Six quantum particles joined as a network of 10 bonds: bounds from springs

Six distinguishable particles of mass 1, except that number 6 has mass 4, move in the three-dimensional continuum at zero total momentum. They are bonded along 12, 13, 15, 16, 23, 25, 26, 34, 36, 45, and H = Σpᵢ²/2mᵢ + Σ_bonds v(r), with ħ = 1. Bound the ground-state energy E for v = −1/√r and v = r^(3/2).

Bounds are rounded outwards (lower ones down, upper ones up), and the constants in their formulas in the safe direction. Percentages come from the printed numbers.

If the kinetic energy is at least Σap², with each p conjugate to its bond, then E is at least the sum of the lowest levels e(a) of ap² + v. The naive split divides each particle's 1/2m equally among its bonds. Any springs kr²/2 on the bonds give a split that wastes nothing: if their ground state has ⟨r²⟩ = (3/2)D on a bond, then a = kD²/2 and p = Σₗ⟨rₗ·r⟩pₗ/⟨r²⟩ (optimized Hall–Post). In the tables D, a and e are rounded down in turn, and sums count each bond of a row. For k = 1 the normal modes' z = ω² solve (z − 5)(4z⁴ − 51z³ + 221z² − 379z + 207) = 0, and are 1.028, 2.494, 3.564, 5, 5.664, so Σω = ΣD ≈ 9.097.
bonds | naive a | D | a
12 | 1/8 + 1/8 = 1/4 | 0.894427 | 0.399999
13, 23 | 1/8 + 1/8 = 1/4 | 0.914123 | 0.417810
15, 25 | 1/8 + 1/6 = 7/24 | 0.986327 | 0.486420
16, 26 | 1/8 + 1/24 = 1/6 | 0.726297 | 0.263753
34 | 1/8 + 1/4 = 3/8 | 1.095402 | 0.599952
36 | 1/8 + 1/24 = 1/6 | 0.729805 | 0.266307
45 | 1/4 + 1/6 = 5/12 | 1.123810 | 0.631474

For v = −1/√r, scaling gives e(a) ≥ −0.438042/a^(1/3). The best springs obey k ∝ 1/D^(5/4), solved by iteration (0.04 s) and rounded.
bond | naive e | e at k = 1 | tuned k | D | a | e
12 | −0.6954 | −0.5946 | 0.69 | 1.0599 | 0.3875 | −0.6009
13 (×2) | −0.6954 | −0.5860 | 0.66 | 1.0937 | 0.3947 | −0.5972
15 (×2) | −0.6606 | −0.5570 | 0.52 | 1.3340 | 0.4626 | −0.5664
16 (×2) | −0.7960 | −0.6831 | 1 | 0.7872 | 0.3098 | −0.6474
34 | −0.6075 | −0.5194 | 0.39 | 1.6685 | 0.5428 | −0.5370
36 | −0.7960 | −0.6809 | 0.98 | 0.8026 | 0.3156 | −0.6434
45 | −0.5865 | −0.5106 | 0.36 | 1.7782 | 0.5691 | −0.5286
Summing over bonds gives E ≥ −6.9894 (naive), −5.9577 (k = 1) and −5.9319 (tuned k). Parabolas α + 0.0905 kr²/2 that touch v lie above it, so envelope theory gives Σα + (3/2)Σω ≤ −8.1376 + 10.8219 × √0.0905, and E ≤ −4.8820. A Gaussian with variances sD has ⟨H⟩ ≤ 2.7055/s − 8.3662/s^(1/4), so E ≤ −5.7587 at s = 1.41. Write it as exp(−ρ²/4s). Any function of this hyperradius ρ sees at most −0.72147∇² − 16.113/√ρ in 15 dimensions, the operator that reproduces those terms, so E ≤ −5.7962. A sum of 50 Gaussians reaches −5.8499 (12 s).
Thus −5.9319 ≤ E ≤ −5.8499. Relative to the best upper bound, the three splits fall short by 19%, 1.8% and 1.4%, and the envelope misses by 17%. Tuning the springs closes 24% of the gap left at k = 1.

For v = r^(3/2), scaling gives e(a) ≥ 2.70809 a^(3/7). The best springs obey k ∝ 1/D^(1/4), solved by iteration (0.05 s) and rounded.
bond | naive e | e at k = 1 | tuned k | D | a | e
12 | 1.494 | 1.828592 | 0.95 | 0.916698 | 0.399159 | 1.826945
13 (×2) | 1.494 | 1.863054 | 0.94 | 0.938847 | 0.414273 | 1.856278
15 (×2) | 1.597 | 1.988497 | 0.92 | 1.025078 | 0.483361 | 1.983128
16 (×2) | 1.256 | 1.529694 | 1 | 0.734513 | 0.269754 | 1.544515
34 | 1.778 | 2.175555 | 0.89 | 1.153544 | 0.592145 | 2.163377
36 | 1.256 | 1.536025 | 1 | 0.739401 | 0.273356 | 1.553320
45 | 1.860 | 2.223827 | 0.89 | 1.186394 | 0.626351 | 2.216077
Summing over bonds gives E ≥ 15.082 (naive), 18.526489 (k = 1) and 18.527561 (tuned k). Parabolas α + 1.55 kr²/2 that touch v lie above it, so envelope theory gives Σα + (3/2)Σω ≤ 2.715 + 13.220 × √1.55, and E ≤ 19.174. A Gaussian with variances sD has ⟨H⟩ ≤ 3.30489/s + 20.4603 s^(3/4), so E ≤ 18.5427 at s = 0.416. Functions of its hyperradius see at most −0.881304∇² + 2.71775 ρ^(3/2) in 15 dimensions, so E ≤ 18.5387. A sum of 50 Gaussians reaches 18.5339 (16 s).
Thus 18.527561 ≤ E ≤ 18.5339. Relative to the best upper bound, the three splits fall short by 19%, 0.040% and 0.034%, and the envelope misses by 3.5%. Tuning the springs closes 14% of the gap left at k = 1.